Effective mass along ∇x from the ground state's density, in a simple cubic lattice with space group P4̄3n

In the infinite continuum, H = −∇² + (∇²√ρ)/√ρ has ground state √ρ, where

ρ = 1 − 0.2 C₁ − 0.35 C₂
C₁ = cos 2x cos y − cos 2x cos z + cyclic
C₂ = sin 2x sin y sin z + cyclic

For small k along ∇x the lowest band is φ|k|². Bound φ = m/m*, which is also a mean-field condensate's superfluid fraction at this density. “+ cyclic” adds the two images, under x → y → z → x, of all the terms before it in its sum.

Bounds are rounded outwards (lower ones down, upper ones up). Percentages come from the printed numbers.

For periodic u, the state √ρ exp(iκ(x + u)) has energy κ²J, where J = ⟨ρ|∇(x + u)|²⟩ is a mean over the cell. The best u is exact to order κ², so φ = min J. Subdividing the cell proves 0.19 ≤ ρ ≤ 1.81, so φ ≥ 0.19. By Cauchy–Schwarz, any conserved current also gives a lower bound. A uniform one gives φ ≥ 1/⟨1/ρ⟩ ≥ 0.86, and straight streamlines (Leggett) the mean of each line's harmonic mean, φ ≥ 0.89. At fixed x, ρ averages to 1, so no u(x) improves on φ ≤ 1.

Any u has a residual r = ∇·ρ∇(x + u), and correcting it would lower J by exactly ⟨r (−∇·ρ∇)⁻¹ r⟩. Replacing ρ there by its extremes puts the minimum between J − R/0.19 and J − R/1.81, where R = ⟨r (−∇²)⁻¹ r⟩. These 26 waves are needed, with −∇²f = tf:

wave | t | mean square
f₁ = sin 2x cos y − sin 2x cos z | 5 | 1/2
f₂ = sin x cos 2y − sin x cos 2z | 5 | 1/2
f₃ = cos 2x sin y sin z | 6 | 1/8
f₄ = cos x sin 2y sin z + cos x sin y sin 2z | 6 | 1/4
f₅ = sin x cos y + sin x cos z | 2 | 1/2
f₆ = sin 2y sin z − sin y sin 2z | 5 | 1/2
f₇ = sin 2x cos y cos z | 6 | 1/8
f₈ = sin x cos 2y cos z + sin x cos y cos 2z | 6 | 1/4
f₉ = sin 2x cos 2y + sin 2x cos 2z | 8 | 1/2
f₁₀ = cos 2x sin 2y sin z − cos 2x sin y sin 2z | 9 | 1/4
f₁₁ = sin 3x cos y + sin 3x cos z | 10 | 1/2
f₁₂ = sin x cos 3y + sin x cos 3z | 10 | 1/2
f₁₃ = cos x sin 3y sin z − cos x sin y sin 3z | 11 | 1/4
f₁₄ = sin 2x cos 2y cos 2z | 12 | 1/8
f₁₅ = sin 3x cos 2y cos z + sin 3x cos y cos 2z | 14 | 1/4
f₁₆ = sin 2x cos 3y cos z + sin 2x cos y cos 3z | 14 | 1/4
f₁₇ = sin x cos 3y cos 2z + sin x cos 2y cos 3z | 14 | 1/4
f₁₈ = sin 4x | 16 | 1/2
f₁₉ = cos 2x sin 3y sin 2z − cos 2x sin 2y sin 3z | 17 | 1/4
f₂₀ = sin 4x cos y cos z | 18 | 1/8
f₂₁ = sin 3x cos 3y + sin 3x cos 3z | 18 | 1/2
f₂₂ = cos 3x sin 3y sin z − cos 3x sin y sin 3z | 19 | 1/4
f₂₃ = sin 4x cos 2y + sin 4x cos 2z | 20 | 1/2
f₂₄ = cos 4x sin 2y sin z − cos 4x sin y sin 2z | 21 | 1/4
f₂₅ = sin 3x cos 3y cos 2z + sin 3x cos 2y cos 3z | 22 | 1/4
f₂₆ = sin 4x cos 2y cos 2z | 24 | 1/8

∇x·∇C₁ = −2 f₁ + f₂ and ∇x·∇C₂ = 2 f₃ + f₄. So u = 0 has r = 0.4 f₁ − 0.2 f₂ − 0.7 f₃ − 0.35 f₄ and R = 0.4²×(1/2)/5 + 0.2²×(1/2)/5 + 0.7²×(1/8)/6 + 0.35²×(1/4)/6 ≈ 0.03531, giving 0.814 ≤ φ ≤ 0.981, which gains nothing from below. Next vary u in f₁ and f₃.

−∇·(C₁∇f₁) = −(1/4) f₅ + 3 f₇ + (3/2) f₈ − 2 f₉ − (5/4) f₁₁ − (5/4) f₁₂ − 6 f₁₄ + (7/2) f₁₅ + (7/2) f₁₆ + 4 f₁₈ − 9 f₂₀ − (9/4) f₂₁ + (5/2) f₂₃
−∇·(C₂∇f₁) = (1/2) f₆ + (5/4) f₁₃ − (9/4) f₂₂ − (5/2) f₂₄
−∇·(C₁∇f₃) = (3/4) f₆ + (5/4) f₁₀ − (3/2) f₁₃ + (9/4) f₁₉ − (5/2) f₂₂ + (11/4) f₂₄
−∇·(C₂∇f₃) = −(1/8) f₅ + (3/8) f₈ + (5/8) f₁₁ + (5/8) f₁₂ − (7/8) f₁₅ − (7/8) f₁₇ + f₁₈ − (9/8) f₂₁ − (5/4) f₂₃ + (11/8) f₂₅ + (3/2) f₂₆

With coefficients c₁ and c₃, J = 1 − 0.4 c₁ + 0.175 c₃ + 2.5 c₁² + 0.75 c₃². Near its minimum, u = 0.08 f₁ − 0.12 f₃ has J ≈ 0.9738 and
r = −0.2 f₂ + 0.02 f₃ − 0.35 f₄ + 0.00125 f₅ − 0.004 f₆ + 0.048 f₇ + 0.00825 f₈ − 0.032 f₉ − 0.03 f₁₀ − 0.04625 f₁₁ − 0.04625 f₁₂ + 0.071 f₁₃ − 0.096 f₁₄ + 0.09275 f₁₅ + 0.056 f₁₆ + 0.03675 f₁₇ + 0.022 f₁₈ − 0.054 f₁₉ − 0.144 f₂₀ + 0.01125 f₂₁ − 0.003 f₂₂ + 0.0925 f₂₃ − 0.136 f₂₄ − 0.05775 f₂₅ − 0.063 f₂₆.
Then R ≈ 0.01061 (its largest parts being 48% from f₄, 38% from f₂ and 2.1% from f₂₄), so 0.917 ≤ φ ≤ 0.968. The best u has the symmetry of ∇x·∇ρ, and all such waves up to a cutoff give:

symmetrized waves in u | J ≤ | φ ≥ | φ ≤ | width/(1 − φ) | time
10 with t ≤ 6 | 0.9647 | 0.9547 | 0.9637 | 24% | 5 ms
24 with t ≤ 13 | 0.9642 | 0.9565 | 0.9634 | 18% | 1 ms
53 with t ≤ 21 | 0.9628 | 0.9613 | 0.9626 | 3.5% | 11 ms
117 with t ≤ 37 | 0.96246 | 0.96221 | 0.96243 | 0.58% | 6 ms
259 with t ≤ 62 | 0.962398 | 0.962377 | 0.962396 | 0.051% | 17 ms
465 with t ≤ 91 | 0.9623931 | 0.9623901 | 0.9623928 | 0.0072% | 37 ms

So 1.0390767 ≤ m*/m ≤ 1.0390797. Second order in ρ − 1 gives 1 − 0.03531, which is provably too high, by about 6.1% of 1 − φ.

Changing the modulation gives:

ρ | second order | certified φ
1 − 0.1 C₁ − 0.175 C₂ | 0.9912 | [0.9910, 0.9911]
1 − 0.35 C₂ | 0.9847 | [0.9840, 0.9841]
1 − 0.2 C₁ | 0.9800 | [0.9787, 0.9788]